Three quarks of masses 3/2, 3 and 3 with linear forces alone

In the 3D continuum (ħ = 1), with no exchange symmetry imposed, H = p₁²/3 + p₂²/6 + p₃²/6 + Σ rᵢⱼ. Bound the lowest energy E at zero total momentum.

Final and intermediate bounds are rounded outwards (lower ones down, upper ones up), with their coefficients rounded in the safe direction. Gaps come from the printed numbers.

1. Sharing the kinetic energy. Each of these momenta is conjugate to its pair's separation, and is squared using p₁ + p₂ + p₃ = 0:
k₁₂ = 0.6p₁ − 0.4p₂, k₁₂² = 0.6p₁² + 0.4p₂² − 0.24p₃²
k₁₃ = 0.6p₁ − 0.4p₃, k₁₃² = 0.6p₁² − 0.24p₂² + 0.4p₃²
k₂₃ = p₂/2 − p₃/2, k₂₃² = −p₁²/4 + p₂²/2 + p₃²/2
The kinetic energy is at least 0.325k₁₂² + 0.325k₁₃² + 0.229k₂₃², term by term:
p₁²: 0.6·0.325 + 0.6·0.325 − (1/4)·0.229 ≤ 1/3
p₂²: 0.4·0.325 − 0.24·0.325 + (1/2)·0.229 ≤ 1/6
p₃²: −0.24·0.325 + 0.4·0.325 + (1/2)·0.229 ≤ 1/6

2. The pairs. H is at least the sum of three pair Hamiltonians, each its ak² plus its potential. If φu > 0 and Q = r(h − ε)(φu)/φ ≥ 0, then h ≥ ε, by Barta's inequality. The polynomial u is the series solution of Q = 0, cut off and rounded down.
As 0.325 ≥ 1/3.08, pairs 12 and 13 are each at least h/3.08, with h = −∇² + 3.08r.
ε = 4.81, φ = exp(−2.8r): Q = −ru″ − (2 − 5.6r)u′ + (5.6 − 12.65r + 3.08r²)u.
Then u = 1 + 2.8r + 3.118r² + 1.670r³ gives Q ≥ 0.002r + 0.0024r² + 6.5893r³ − 11.523r⁴ + 5.1436r⁵ ≥ 0, as 11.523² ≤ 4·6.5893·5.1436.
As 0.229 ≥ 1/4.37, pair 23 is at least h/4.37, with h = −∇² + 4.37r.
ε = 6.08, φ = exp(−3.2r): Q = −ru″ − (2 − 6.4r)u′ + (6.4 − 16.32r + 4.37r²)u.
Then u = 1 + 3.2r + 4.10r² + 2.57r³ gives Q ≥ 0.04r + 0.026r² + 12.86r³ − 24.03r⁴ + 11.23r⁵ ≥ 0, as 24.03² ≤ 4·12.86·11.23.
So E ≥ 4.81/3.08 + 4.81/3.08 + 6.08/4.37 ≥ 4.514.

3. A Gaussian. Take ψ = exp(−(2r₁₂² + 2r₁₃² + 3r₂₃²)/2), and read its coefficients as conductances, with Laplacian
L = [4, −2, −2; −2, 5, −3; −2, −3, 5].
With node 3 grounded, its inverse is [5, 2; 2, 4]/16.
The resistances Rᵢⱼ are 5 (12), 5 (13) and 4 (23), over 16. Each component of rᵢⱼ has the variance Rᵢⱼ/2, so ⟨r⟩ = 2√(R/π) and ⟨1/r⟩ = 2/√(πR), while ⟨pᵢ²⟩ = 3Lᵢᵢ/2. The kinetic energy is (3/4)(4/(3/2) + 5/3 + 5/3) = 9/2, and Σ⟨r⟩ = 2(√5 + √5 + √4)/√(16π) ≤ 1.8258.

4. The upper bound. Stretching that state by t gives ⟨H⟩ ≤ 9/(2t²) + 1.8258t. At t = 1.7, E ≤ 4.661.

Result: 4.514 ≤ E ≤ 4.661. The gap is 9.4% of the trial state's kinetic energy, (9/2)/1.7² ≈ 1.56. Exact pair levels, which guided each ε, would give 4.644, and a basis of Gaussians gives 4.651 (both uncertified).

Second case. With no exchange symmetry imposed, H = p₁²/3 + p₂²/6 + p₃²/6 + Σ (rᵢⱼ − 1/(10rᵢⱼ)).

1. Sharing the kinetic energy. As in the last case.

2. The pairs.
As 0.325 ≥ 1/3.08, pairs 12 and 13 are each at least h/3.08, with h = −∇² − 0.308/r + 3.08r.
ε = 4.43, φ = exp(−2.9r): Q = −ru″ − (2 − 5.8r)u′ + (5.492 − 12.84r + 3.08r²)u.
Then u = 1 + 2.74r + 3.01r² + 1.61r³ gives Q ≥ 0.012 + 0.04008r + 0.02532r² + 6.646r³ − 11.41r⁴ + 4.958r⁵ ≥ 0, as 11.41² ≤ 4·6.646·4.958.
As 0.229 ≥ 1/4.37, pair 23 is at least h/4.37, with h = −∇² − 0.437/r + 4.37r.
ε = 5.46, φ = exp(−3.2r): Q = −ru″ − (2 − 6.4r)u′ + (5.963 − 15.7r + 4.37r²)u.
Then u = 1 + 2.98r + 3.52r² + 1.96r³ gives Q ≥ 0.003 + 0.02174r + 0.1097r² + 7.078r³ − 15.39r⁴ + 8.565r⁵ ≥ 0, as 15.39² ≤ 4·7.078·8.565.
So E ≥ 4.43/3.08 + 4.43/3.08 + 5.46/4.37 ≥ 4.126.

3. A Gaussian. Take ψ = exp(−(2r₁₂² + 2r₁₃² + 3r₂₃²)/2), and read its coefficients as conductances, with Laplacian
L = [4, −2, −2; −2, 5, −3; −2, −3, 5].
With node 3 grounded, its inverse is [5, 2; 2, 4]/16.
The resistances Rᵢⱼ are 5 (12), 5 (13) and 4 (23), over 16. The kinetic energy is (3/4)(4/(3/2) + 5/3 + 5/3) = 9/2, Σ⟨1/r⟩ = 2√(16/π)·(1/√5 + 1/√5 + 1/√4) ≥ 6.2937, and Σ⟨r⟩ = 2(√5 + √5 + √4)/√(16π) ≤ 1.8258.

4. The upper bound. Stretching that state by t gives ⟨H⟩ ≤ 9/(2t²) + 1.8258t − 0.62937/t. At t = 1.63, E ≤ 4.284.

Result: 4.126 ≤ E ≤ 4.284. The gap is 9.3% of the trial state's kinetic energy, (9/2)/1.63² ≈ 1.69. Exact pair levels would give 4.255, and a basis of Gaussians gives 4.265 (both uncertified).